A Robin wall in a linear potential

(a) A particle on x > 0, with ψ′(0) = (1/4)ψ(0), has H = −d²/dx² + V with V = 2x (ħ²/2m = 1). Enclose its lowest energy E₀.
(b) As in (a), with V = 4x.

Bounds are rounded outwards (lower ones down, upper ones up). Gaps and percentages come from the rounded numbers as printed.

(a) The energy is ∫(ψ′² + Vψ²) + (1/4)ψ(0)². Completing the square with any W gives ∫((ψ′ + Wψ)² + Uψ²), with U = V + W′ − W², plus a boundary term. The boundary term is (W(0) + 1/4)ψ(0)², so W(0) = −1/4 gives E₀ ≥ inf U.

With W = ax/(x + 2) − 1/4, inf U is largest near a = 3.72. For W = 37x/(10(x + 2)) − 1/4, U = 2x + 37/(5(x + 2)²) − (69x − 10)²/(400(x + 2)²), and
  (x + 2)²(U − 143/80) = 2x³ − 569x²/100 + 43x/10 = 2x(x − 569/400)² + 20239x/80000 ≥ 0
so E₀ ≥ 143/80 > 1.787.

Upper bound. In this form of the energy a trial state needs no condition at 0. Take ψ = (1 + 7x/3)φ with φ = e^(−5x/3), so that ψ′/φ = 2/3 − 35x/9. Averaging over the normalized φ², ⟨xⁿ⁺¹⟩/⟨xⁿ⟩ = 3(n + 1)/10, so ⟨x⟩ = 3/10, ⟨x²⟩ = 9/50 and ⟨x³⟩ = 81/500. Then
  norm = ⟨49x²/9 + 14x/3 + 1⟩ = 49/50 + 7/5 + 1 = 169/50
  kinetic = ⟨1225x²/81 − 140x/27 + 4/9⟩ = 49/18 − 14/9 + 4/9 = 29/18
  potential = ⟨98x³/9 + 28x²/3 + 2x⟩ = 441/250 + 42/25 + 3/5 = 1011/250
Also ψ(0)²/∫φ² = 10/3, so E₀ ≤ (29/18 + 1011/250 + 5/6)/(169/50) = 1123/585 < 1.920.

So 1.787 ≤ E₀ ≤ 1.920, a gap of 7.0% of the zero-point energy. Numerically (uncertified) E₀ ≈ 1.8985. On the same scale the lower bound misses it by 5.9%, and the upper by 1.1%.

(b) The boundary term is (W(0) + 1/4)ψ(0)², so W(0) = −1/4 gives E₀ ≥ inf U.

With W = ax/(x + 2) − 1/4, inf U is largest near a = 5.39. For W = 16x/(3(x + 2)) − 1/4, U = 4x + 32/(3(x + 2)²) − (61x − 6)²/(144(x + 2)²), and
  (x + 2)²(U − 125/48) = 4x³ − 112x²/9 + 32x/3 = 4x(x − 14/9)² + 80x/81 ≥ 0
so E₀ ≥ 125/48 > 2.60.

Upper bound. Take ψ = (1 + 5x/2)φ with φ = e^(−2x), so that ψ′/φ = 1/2 − 5x. Averaging over the normalized φ², ⟨xⁿ⁺¹⟩/⟨xⁿ⟩ = (n + 1)/4, so ⟨x⟩ = 1/4, ⟨x²⟩ = 1/8 and ⟨x³⟩ = 3/32. Then
  norm = ⟨25x²/4 + 5x + 1⟩ = 25/32 + 5/4 + 1 = 97/32
  kinetic = ⟨25x² − 5x + 1/4⟩ = 25/8 − 5/4 + 1/4 = 17/8
  potential = ⟨25x³ + 20x² + 4x⟩ = 75/32 + 5/2 + 1 = 187/32
Also ψ(0)²/∫φ² = 4, so E₀ ≤ (17/8 + 187/32 + 1)/(97/32) = 287/97 < 2.96.

So 2.60 ≤ E₀ ≤ 2.96, a gap of 12% of the zero-point energy. Numerically (uncertified) E₀ ≈ 2.928. On the same scale the lower bound misses it by 11%, and the upper by 1.1%.